An entropy bound for a polygonal well

(a) A particle in the plane has H = −∇² + N (ħ²/2m = 1), where N = max[|2x − 2y|, |3x − y|, |2x + y|]. Enclose its lowest energy E₀.
(b) As in (a), with N = max[|2x − 2y|, |4x − y|, |2x + y|].
(c) As in (a), with N = max[|2x − 2y|, |6x − y|, |2x + y|].

Bounds are rounded outwards (lower ones down, upper ones up). Percentage gaps come from the rounded numbers as printed.

(a) Cut the polygon N ≤ 1 into triangles from the origin, which come in opposite pairs. Half of the polygon's sides are
  2x − 2y = 1 from (−1/6, −2/3) to (1/4, −1/4): area 5/48, |∇N|² = 8
  3x − y = 1 from (1/4, −1/4) to (2/5, 1/5): area 3/40, |∇N|² = 10
  2x + y = 1 from (2/5, 1/5) to (1/6, 2/3): area 7/60, |∇N|² = 5
So its area is A = 2(5/48 + 3/40 + 7/60) = 71/120, and |∇N|² has the mean μ = 2(5/6 + 3/4 + 7/12)/(71/120) = 520/71.

The logarithmic Sobolev inequality and Gibbs's principle give βE₀ ≥ 2 + ln(πβ/Z) for every β > 0, where Z = ∫exp(−βN) = 2A/β². The best β makes the right side 3. The logarithmic Sobolev bound is E₀ ≥ 3(π/(2eA))^(1/3) = 3(60π/(71e))^(1/3) > 2.97.

The state exp(−aN²/2) has the energy μa + √(π/(4a)). The best width of the trial state gives E₀ ≤ 3(πμ/16)^(1/3) = 3(65π/142)^(1/3) < 3.39.

So 2.97 ≤ E₀ ≤ 3.39, a gap of 12% of the upper bound. A grid gives about 3.12 (uncertified).

(b) Half of the polygon's sides are
  2x − 2y = 1 from (−1/6, −2/3) to (1/6, −1/3): area 1/12, |∇N|² = 8
  4x − y = 1 from (1/6, −1/3) to (1/3, 1/3): area 1/12, |∇N|² = 17
  2x + y = 1 from (1/3, 1/3) to (1/6, 2/3): area 1/12, |∇N|² = 5
So its area is A = 2(1/12 + 1/12 + 1/12) = 1/2, and |∇N|² has the mean μ = 2(2/3 + 17/12 + 5/12)/(1/2) = 10.

The logarithmic Sobolev bound is E₀ ≥ 3(π/(2eA))^(1/3) = 3(π/e)^(1/3) > 3.14.

The best width of the trial state gives E₀ ≤ 3(πμ/16)^(1/3) = 3(5π/8)^(1/3) < 3.76.

So 3.14 ≤ E₀ ≤ 3.76, a gap of 16% of the upper bound. A grid gives about 3.40 (uncertified).

(c) Half of the polygon's sides are
  2x − 2y = 1 from (−1/6, −2/3) to (1/10, −2/5): area 1/15, |∇N|² = 8
  6x − y = 1 from (1/10, −2/5) to (1/4, 1/2): area 3/40, |∇N|² = 37
  2x + y = 1 from (1/4, 1/2) to (1/6, 2/3): area 1/24, |∇N|² = 5
So its area is A = 2(1/15 + 3/40 + 1/24) = 11/30, and |∇N|² has the mean μ = 2(8/15 + 111/40 + 5/24)/(11/30) = 211/11.

The logarithmic Sobolev bound is E₀ ≥ 3(π/(2eA))^(1/3) = 3(15π/(11e))^(1/3) > 3.49.

The best width of the trial state gives E₀ ≤ 3(πμ/16)^(1/3) = 3(211π/176)^(1/3) < 4.67.

So 3.49 ≤ E₀ ≤ 4.67, a gap of 25% of the upper bound. A grid gives about 4.05 (uncertified).